A two-dimensional donor at the focus of a hard half ellipse

Let r₁ and r₂ be the distances from z = −1 and z = 1 on the axis. An electron is kept to r₁ + r₂ < 3 and z > 0, with ψ = 0 on the boundary and H = −½∇² − 1/r₂, in effective atomic units. Enclose E, the lowest level that is odd in y, in the continuum (y, z) plane.

Bounds are rounded outwards (lower ones down, upper ones up), as are the least and greatest ratios before they are added. Gaps come from the printed numbers.

Removing the wall gives E ≥ −2/9. The disc of radius 0.5 about the nucleus fits inside, so a local-energy bound in it gives E ≤ 25.22. The disc of radius 1.5 contains the cavity, so a local-energy bound in it gives E ≥ 1.8475.

With ξ, η = (r₁ ± r₂)/2 and ψ = y f(ξ)g(η), 2r₁r₂(H − ε)ψ/ψ = α(ξ) + β(η), where
  αf = (1 − ξ²)f″ − 3ξf′ − (2εξ² + 2ξ)f,
  βg = (η² − 1)g″ + 3ηg′ + (2εη² − 2η)g.
For positive f and g that vanish at the wall, min α + min β ≥ 0 proves E ≥ ε, and max α + max β ≤ 0 proves E ≤ ε, since (H − ε)ψ/ψ then has one sign (Barta). Put ξ = 1 + ½t in f and η = 1 − t in g, with derivatives in t from now on. When a quotient's numerator and denominator are expanded in t^j(1 − t)^(n − j), it is a weighted mean of the ratios of their coefficients.

At ε = 6.2:
  αf = −(4t + t²)f″ − (6 + 3t)f′ − (14.4 + 13.4t + 3.1t²)f, and a finite α needs f″(1) = −(9/5)f′(1),
  f = (1 − t)(52 − 12t − 15t² + 5t³) = 52 − 64t − 3t² + 20t³ − 5t⁴,
  α = (−364.8 + 112t + 35.6t² + 46.2t³ − 20.5t⁴ − 15.5t⁵)/(52 − 12t − 15t² + 5t³),
  with ratios −364.8/52 ≈ −7.015, −1712/248 ≈ −6.903, −3164.4/457 ≈ −6.924, −2823/408 ≈ −6.919, −1197.3/177 ≈ −6.764, −207/30 ≈ −6.900.
  βg = −(2t − t²)g″ − (3 − 3t)g′ + (10.4 − 22.8t + 12.4t²)g, and a finite β needs g″(1) = 0,
  g = (1 − t)(5 + 10t + 3t² − 8t³ + 2t⁴) = 5 + 5t − 7t² − 11t³ + 10t⁴ − 2t⁵,
  β = (37 + 60t + 110.2t² − 307.6t³ + 310.4t⁴ − 144.8t⁵ + 24.8t⁶)/(5 + 10t + 3t² − 8t³ + 2t⁴),
  with ratios 37/5 ≈ 7.400, 282/40 ≈ 7.050, 965.2/128 ≈ 7.541, 1473.2/204 ≈ 7.222, 1203.8/171 ≈ 7.040, 516/72 ≈ 7.167, 90/12 ≈ 7.500.
Since −7.02 + 7.03 > 0, E ≥ 6.2.

At ε = 6.6:
  αf = −(4t + t²)f″ − (6 + 3t)f′ − (15.2 + 14.2t + 3.3t²)f,
  f = (1 − t)(17 − 3t − 6t² + 2t³) = 17 − 20t − 3t² + 8t³ − 2t⁴,
  α = (−138.4 + 44.2t + 5.7t² + 16.7t³ − 8.6t⁴ − 6.6t⁵)/(17 − 3t − 6t² + 2t³),
  with ratios −138.4/17 ≈ −8.141, −647.8/82 ≈ −7.900, −1201.5/152 ≈ −7.905, −1085/136 ≈ −7.978, −473.3/59 ≈ −8.022, −87/10 ≈ −8.700.
  βg = −(2t − t²)g″ − (3 − 3t)g′ + (11.2 − 24.4t + 13.2t²)g,
  g = (1 − t)(3 + 7t + 2t² − 4t³ − t⁴ + t⁵) = 3 + 4t − 5t² − 6t³ + 3t⁴ + 2t⁵ − t⁶,
  β = (21.6 + 55.2t + 27.2t² − 63.2t³ + 12.8t⁴ + 30.8t⁵ − 37.6t⁶ + 13.2t⁷)/(3 + 7t + 2t² − 4t³ − t⁴ + t⁵),
  with ratios 21.6/3 ≈ 7.200, 206.4/28 ≈ 7.371, 812/107 ≈ 7.589, 1656.8/216 ≈ 7.670, 1892/248 ≈ 7.629, 1243.6/162 ≈ 7.677, 428/56 ≈ 7.643, 60/8 ≈ 7.500.
Since −7.90 + 7.68 < 0, E ≤ 6.6.

Polynomials fitted to flatten α and β do better, and are checked exactly. Numerical solutions guide the fits and each ε. The ranges are taken at ε ≈ E, and gaps are relative to the rise 6.59 above the free level. Degree 2 gave no enclosure.
degree | range of α | range of β | lower | upper | relative gap | seconds
3 | 2.2 | 1.9 | 5.2 | 8.1 | 0.44 | 0.2
4 | 0.025 | 0.77 | 6.17 | 6.65 | 0.073 | 0.2
6 | 3.5e-4 | 0.012 | 6.3659 | 6.3725 | 0.0010 | 0.1
8 | 1.9e-6 | 3.9e-4 | 6.36908 | 6.36930 | 3.3e-5 | 0.2
11 | 4.8e-10 | 1.5e-6 | 6.36919002 | 6.36919086 | 1.3e-7 | 0.2
15 | 3.6e-14 | 2.4e-9 | 6.3691904357 | 6.3691904370 | 2.0e-10 | 0.2
α and β approach the separation constants −7.386 and 7.386 (uncertified).

Varying the wall's ξ:
wall's ξ | lower | upper
1.35 | 9.67988 | 9.67989
1.5 | 6.36919 | 6.36920
1.7 | 4.08656 | 4.08657
1.9 | 2.82496 | 2.82497